A donor in a parabolic dot and a tilted magnetic field

The dot has frequency 0.25 along an axis at sin²θ = 0.64 to z, and 1 across it, and B = 1 lies along z. In effective atomic units and without spin, H = ½(p + A)² + 0.2x² + ½y² + 0.33125z² − 0.45xz − 1/r, with A = (−½y, ½x, 0). Enclose E, the lowest level with odd parity under inversion, in the 3D continuum.

Bounds, including intermediate ones, are rounded outwards (lower ones down, upper ones up). Gaps and percentages come from the printed numbers.

Expanded, H = H₀ − 1/r with H₀ = ½p² + 0.325x² + 0.625y² + 0.33125z² − 0.45xz + ½L_z. Its normal modes have Ω⁶ − 3.0625Ω⁴ + 1.7875Ω² − 0.0625 = 0, or Ω = 0.1932, 0.8541 and 1.515, with one quantum of 0.1932 for the odd parity. So its spectrum in the sector starts at E₀ ≈ 1.474.

By the diamagnetic inequality, 0.315(p + A)² − 1/r ≥ −0.5/0.63. The rest of H is at least 0.8576, so E ≥ 0.0639. Giving 0.12p² to the attraction puts its level n = 2 at −0.125/0.24. Then H₀ − 0.12p² has Ω⁶ − 2.4475Ω⁴ + 1.0326Ω² − 0.004123 = 0, or Ω = 0.06349, 0.7323 and 1.381, with one quantum of 0.06349 for the odd parity, so it's at least 1.1518. Together, E ≥ 0.6309. From above, the trial function r e^(−λr) with nℓ, m = 2p, −1 has ⟨H⟩ = 0.5λ² − 0.5λ − 0.5 + 3.346875/λ², and λ = 1.7 gives E ≤ 1.2531.

To prove E ≥ ε, show that H − ε has no negative eigenvalue. For a share t of the kinetic energy, write H − ε = [t(p² + λ²)/2 − 1/r] + W. The bracket is diagonal in the Sturmians, which are Coulomb functions with the common exponent λ and ⟨1/r⟩ = 1. Its entries are tλn − 1, with n = radial nodes + ℓ + 1, so only the first few are negative. If W ≥ 0, then W ≥ WP(PWP)⁻¹PW for any projector P (Aronszajn), and with P on a few Sturmians that leaves a finite matrix.

Now P takes all Sturmians with n ≤ N. The upper bound is Rayleigh–Ritz's in the same shells, with its own λ, and both are checked in interval arithmetic.
N | functions | λ | t | lower | upper | gap/binding | seconds, given λ
2 | 3 | 2 | 0.211 | 0.77 | 1.15 | 0.63 | 0.06
3 | 6 | 2.6 | 0.142 | 0.816 | 1.04 | 0.37 | 0.06
4 | 16 | 2 | 0.195 | 0.835 | 0.921 | 0.14 | 0.07
6 | 47 | 3 | 0.108 | 0.8626 | 0.884 | 0.035 | 0.07
8 | 104 | 2.5 | 0.14 | 0.8697 | 0.8734 | 0.0061 | 0.1
11 | 250 | 4 | 0.066 | 0.87104 | 0.87162 | 9.6e-4 | 0.5
14 | 511 | 4 | 0.06604 | 0.871217 | 0.871258 | 6.8e-5 | 7
With E₀ ≈ 1.4744056, the binding energy obeys 0.603147 ≤ E₀ − E ≤ 0.603189, and relative gaps use its lower end. The earlier lower bounds fall short of the best upper one by 134% (diamagnetic inequality) and 40% (shared kinetic energy). For a host like CdTe (mass 0.1, permittivity 10) the energy unit is 27.2 meV, so this level lies about 16.4 meV below E₀ at 23.5 T.

Keeping only the lowest angular momenta, at N = 11 and the same λ, with t searched afresh:
max ℓ | its weight in ψ at N = 14 (uncertified) | lower | upper
1 | 0.8640 | 0.825 | 1.00
3 | 0.1153 | 0.8653 | 0.897
5 | 0.0173 | 0.8701 | 0.8770
7 | 0.0028 | 0.87097 | 0.8726

The best Ritz function's moments (uncertified), with the first trial's in brackets, are ⟨1/r⟩ ≈ 0.684 (0.850), ⟨x²⟩ ≈ 1.79 (1.04), ⟨y²⟩ ≈ 0.527 (1.04), ⟨z²⟩ ≈ 1.11 (0.519), ⟨xz⟩ ≈ 0.952 (0) and ⟨L_z⟩ ≈ −0.981 (−1.00).

Other levels, bounded the same way:
sector | level | lower | upper | level − E ≥ | ≤
even ℓ | 1 | 0.08596 | 0.08597 | −0.78530 | −0.78524

Varying a factor on the confining frequencies:
factor | E₀ | binding at least | at most
0.3 | 0.6920 | 0.518 | 0.535
0.7 | 1.107 | 0.56222 | 0.56251
1 | 1.474 | 0.60314 | 0.60319
1.4 | 1.994 | 0.66163 | 0.66247